The Neumann gap of a polyomino of 16 squares

· · A · · ·
· B C · D E
· · F G H I
· J K L · M
N O P · · ·

With ∂ψ/∂n = 0 on the boundary of these 16 unit squares, the continuum −∇² has λ₁ = 0. Bound λ₂. Where does the comparison with a graph lose?

Bounds are rounded outwards (lower ones down, upper ones up). Widths come from the printed bounds.

Let m be the mean of ψ on a square. Over adjacent pairs, Σ(m − m′)² ≤ ∫|∇ψ|², and the variance within the squares is at most ∫|∇ψ|²/π². Adding the variances between and within them gives 1/λ₂ ≤ 1/a + 1/π², where a is the gap of the squares' graph Laplacian.

Dropping EI, GL and OP leaves a tree. Join every pair of squares by its path. By Cauchy–Schwarz, 16/a is at most the largest total length of the paths through one link.

link | smaller side | sizes | each side's summed distances to it | total length
FG | DEGHIM | 6, 10 | 11, 19 | 6×10 + 10×11 + 6×19 = 284
FK | JKLNOP | 6, 10 | 8, 22 | 6×10 + 10×8 + 6×22 = 272
GH | DEHIM | 5, 11 | 6, 29 | 5×11 + 11×6 + 5×29 = 266
JK | JNO | 3, 13 | 3, 34 | 3×13 + 13×3 + 3×34 = 180
CF | ABC | 3, 13 | 2, 31 | 3×13 + 13×2 + 3×31 = 158
JO | NO | 2, 14 | 1, 47 | 2×14 + 14×1 + 2×47 = 136
DH | DE | 2, 14 | 1, 43 | 2×14 + 14×1 + 2×43 = 128
HI | IM | 2, 14 | 1, 43 | 2×14 + 14×1 + 2×43 = 128
NO | N | 1, 15 | 0, 61 | 15 + 61 = 76
DE | E | 1, 15 | 0, 57 | 15 + 57 = 72
IM | M | 1, 15 | 0, 57 | 15 + 57 = 72
AC | A | 1, 15 | 0, 45 | 15 + 45 = 60
BC | B | 1, 15 | 0, 45 | 15 + 45 = 60
KL | L | 1, 15 | 0, 39 | 15 + 39 = 54
KP | P | 1, 15 | 0, 39 | 15 + 39 = 54

So a ≥ 4/71 and λ₂ ≥ 0.0560. The full Laplacian has the diagonal (1, 1, 3, 2, 2, 3, 3, 3, 3, 2, 4, 2, 1, 1, 3, 2). With 0.126 taken off it, the pivots are 0.874, 0.874, 0.586, 1.87, 1.34, 1.17, 2.02, 1.63, 0.930, 1.87, 1.87, −0.553, 0.926, 0.874, 1.07, 0.021. Only L's is negative, so a > 0.126 and λ₂ ≥ 0.124. From above, try a bilinear ψ with these corner values:

  ·   · −11 −11   ·   ·   ·
  · −10 −10 −10  18  19  21
  · −11  −9  −5  12  19  22
  · −12  −9  −4   4  20  23
−16 −14 −11  −7  −3  24  23
−16 −15 −12 −11   ·   ·   ·

Summed from A to P, ∫|∇ψ|² = (6 + 10 + 94 + 186 + 40 + 124 + 1092 + 948 + 60 + 78 + 160 + 382 + 46 + 16 + 60 + 84)/6 = 1693/3, ∫ψ² = (3972 + 3604 + 2644 + 10488 + 14782 + 1702 + 636 + 7260 + 15906 + 4800 + 2242 + 412 + 18244 + 8380 + 6114 + 3822)/36 = 26252/9 and ∫ψ = 1/4. Without its mean, ψ gives λ₂ ≤ 0.194. On triangles of diameter h, Crouzeix–Raviart elements with Liu's correction, and conforming linear ones, give these lower and upper bounds:

h | edges | lower | upper | width/upper | time
1 | 110 | 0.144 | 0.198 | 27% | 8 ms
1/2 | 412 | 0.157 | 0.179 | 12% | 20 ms
1/4 | 1592 | 0.1634 | 0.1718 | 4.9% | 40 ms
1/8 | 6256 | 0.1658 | 0.1691 | 2.0% | 0.2 s (also bounding λ₃ to λ₆)

Test each step on an accurate normalized trial state, of energy 0.1674 (uncertified). Its Σ(m − m′)² is 0.1277, which is 76% of that energy. Its means carry 98.8% of the norm, and their Rayleigh quotient on the graph is 0.129, against a ≈ 0.127. The largest jumps in m are 0.22 at GH, 0.15 at FG, 0.12 at HI and 0.10 at KL.